Lowest level of a polyomino of 18 squares with attractive walls

· · · A · ·
B · · C D E
F G H I J ·
K L M N O ·
P · Q R · ·

In the union of these 18 unit squares, a particle has the energy ∫|∇ψ|² + ∮αψ², so that ∂ψ/∂n + αψ = 0 on the boundary. Here α = −2 on every wall. Bound the lowest eigenvalue λ, in the continuum. Then bound the probabilities of some well-occupied squares.

Bounds, including those on probabilities, are rounded outwards (lower ones down, upper ones up). Gaps and the probabilities' ranges come from the printed bounds.

A constant ψ gives λ ≤ (−2×26)/18 = −26/9. Along a straight run of squares, the energy per unit probability is at least the lowest level of an interval with the same length and end coefficients.

direction | runs | length | α at the ends | level ≥
along x | A, B, P | 1 | −2, −2 | −5.757
along x | CDE | 3 | −2, −2 | −4.039
along x | FGHIJ, KLMNO | 5 | −2, −2 | −4.001
along x | QR | 2 | −2, −2 | −4.266
along y | ACINR | 5 | −2, −2 | −4.001
along y | BFKP | 4 | −2, −2 | −4.006
along y | DJO, HMQ | 3 | −2, −2 | −4.039
along y | E | 1 | −2, −2 | −5.757
along y | GL | 2 | −2, −2 | −4.266

No square's two runs are cheaper than E's, so slicing gives λ ≥ −9.796.

From above, try a piecewise bilinear ψ with these corner values:

 ·  ·  · 15 15  ·  ·
 0  0  ·  2  1  2 15
 0  0  0  0  0  1 15
 0  0  0  0  0  0  ·
 0  0  0  0  0  0  ·
 0  0  0  0  0  ·  ·

Summed over A to R, ∫|∇ψ|² = (1096 + 0 + 16 + 12 + 1096 + 0 + 0 + 0 + 0 + 4 + 0 + 0 + 0 + 0 + 0 + 0 + 0 + 0)/6 = 1112/3 and ∫ψ² = (2998 + 0 + 28 + 42 + 2998 + 0 + 0 + 0 + 0 + 4 + 0 + 0 + 0 + 0 + 0 + 0 + 0 + 0)/36 = 3035/18. The integral of ψ² is 2362/3 where α = −2. So λ ≤ −21672/3035 ≤ −7.140.

Hersch's method gives each shared edge its own number p, and adds p∫ψ² over that edge to the energy on one side and −p∫ψ² on the other, which changes nothing in total. Each square then separates into intervals with these Robin coefficients at their ends (α at walls), and λ is at least the lowest square's level. The table gives each interval's two coefficients and its ground state, with rounded constants and coordinates measured within the square, and adds up the exact levels, each rounded down.

square | x ends: ground state | y ends: ground state | level ≥
A | (−2, −2): cosh(2.40x − 1.2) | (2.3, −2): sinh(1.99y + 1.3) | −5.757 − 3.980 = −9.737
B | (−2, −2): cosh(2.40x − 1.2) | (2.3, −2): sinh(1.99y + 1.3) | −5.757 − 3.980 = −9.737
C | (−2, 0.2): cosh(2.05(1−x) + 0.098) | (3.3, −2.3): sinh(2.29y + 0.86) | −4.223 − 5.252 = −9.475
D | (−0.2, −2.3): cosh(2.35x − 0.085) | (2.3, −2): sinh(1.99y + 1.3) | −5.524 − 3.980 = −9.504
E | (2.3, −2): sinh(1.99x + 1.3) | (−2, −2): cosh(2.40y − 1.2) | −3.980 − 5.757 = −9.737
F | (−2, 1.7): cosh(2.01(1−x) + 1.2) | (0.1, −2.3): cosh(2.34y + 0.043) | −4.024 − 5.474 = −9.498
G | (−1.7, −2.1): cosh(2.35x − 0.91) | (0.8, −2): cosh(2.03y + 0.42) | −5.529 − 4.122 = −9.651
H | (2.1, −2.4): cosh(2.40x + 1.3) | (3.2, −2): sinh(1.98y + 0.72) | −5.773 − 3.930 = −9.703
I | (2.4, 0.4): sin(1.35x + 0.51) | (2.4, −3.3): cosh(3.30y + 0.92) | 1.816 − 10.900 = −9.084
J | (−0.4, −2): cosh(2.09x − 0.19) | (1.9, −2.3): cosh(2.30y + 1.2) | −4.376 − 5.311 = −9.687
K | (−2, 2.1): sinh(2.00(1−x) + 1.8) | (−2.3, −0.1): cosh(2.35(1−y) − 0.043) | −3.993 − 5.506 = −9.499
L | (−2.1, −1.3): cosh(2.27(1−x) − 0.65) | (−2, −0.8): cosh(2.13(1−y) − 0.40) | −5.159 − 4.532 = −9.691
M | (1.3, 0): cos(0.943(1−x)) | (1.4, −3.2): cosh(3.20y + 0.47) | 0.889 − 10.267 = −9.378
N | (0, −1.9): cosh(1.97x) | (1.9, −2.4): cosh(2.40y + 1.1) | −3.900 − 5.783 = −9.683
O | (1.9, −2): cosh(2.00x + 1.8) | (−2, −1.9): cosh(2.36(1−y) − 1.1) | −4.008 − 5.570 = −9.578
P | (−2, −2): cosh(2.40x − 1.2) | (−2, 2.3): sinh(1.99(1−y) + 1.3) | −5.757 − 3.980 = −9.737
Q | (−2, −1.2): cosh(2.18(1−x) − 0.62) | (−2, −1.4): cosh(2.22(1−y) − 0.74) | −4.766 − 4.928 = −9.694
R | (1.2, −2): cosh(2.02x + 0.68) | (−2, −1.9): cosh(2.36(1−y) − 1.1) | −4.073 − 5.570 = −9.643

Hence λ ≥ −9.737, set by A, B, E and P. Subdividing tightens this. Each row below uses the optimal p on its grid for the lower bound, and Rayleigh–Ritz with piecewise biquadratic functions for the upper one. Graded parts grow as 1:3:5:… from both ends.

parts per side | numbers p | functions | lower | upper | gap/(−upper) | time
1 | 23 | 99 | −9.733 | −9.625 | 1.1% | 10 ms
2 equal | 118 | 341 | −9.717 | −9.694 | 0.24% | 20 ms
4 graded | 524 | 1257 | −9.7097 | −9.7049 | 0.049% | 60 ms
8 graded | 2200 | 4817 | −9.70772 | −9.70679 | 0.0096% | 0.2 s
16 graded | 9008 | 18849 | −9.70718 | −9.70695 | 0.0024% | 1.1 s

Add a potential ±v where the ground state has probability P. As a trial state it gives λ(±v) ≤ λ ± vP, so with λ ≤ −9.70695, Hersch's lower bounds on λ(+v) and λ(−v) confine P.

place | v | λ(+v) ≥ | λ(−v) ≥ | proved range of P | best trial state
E | 0.002 | −9.70641 | −9.70839 | 27.0% to 72.0% | 49.4%
A | 0.002 | −9.70641 | −9.70839 | 27.0% to 72.0% | 49.3%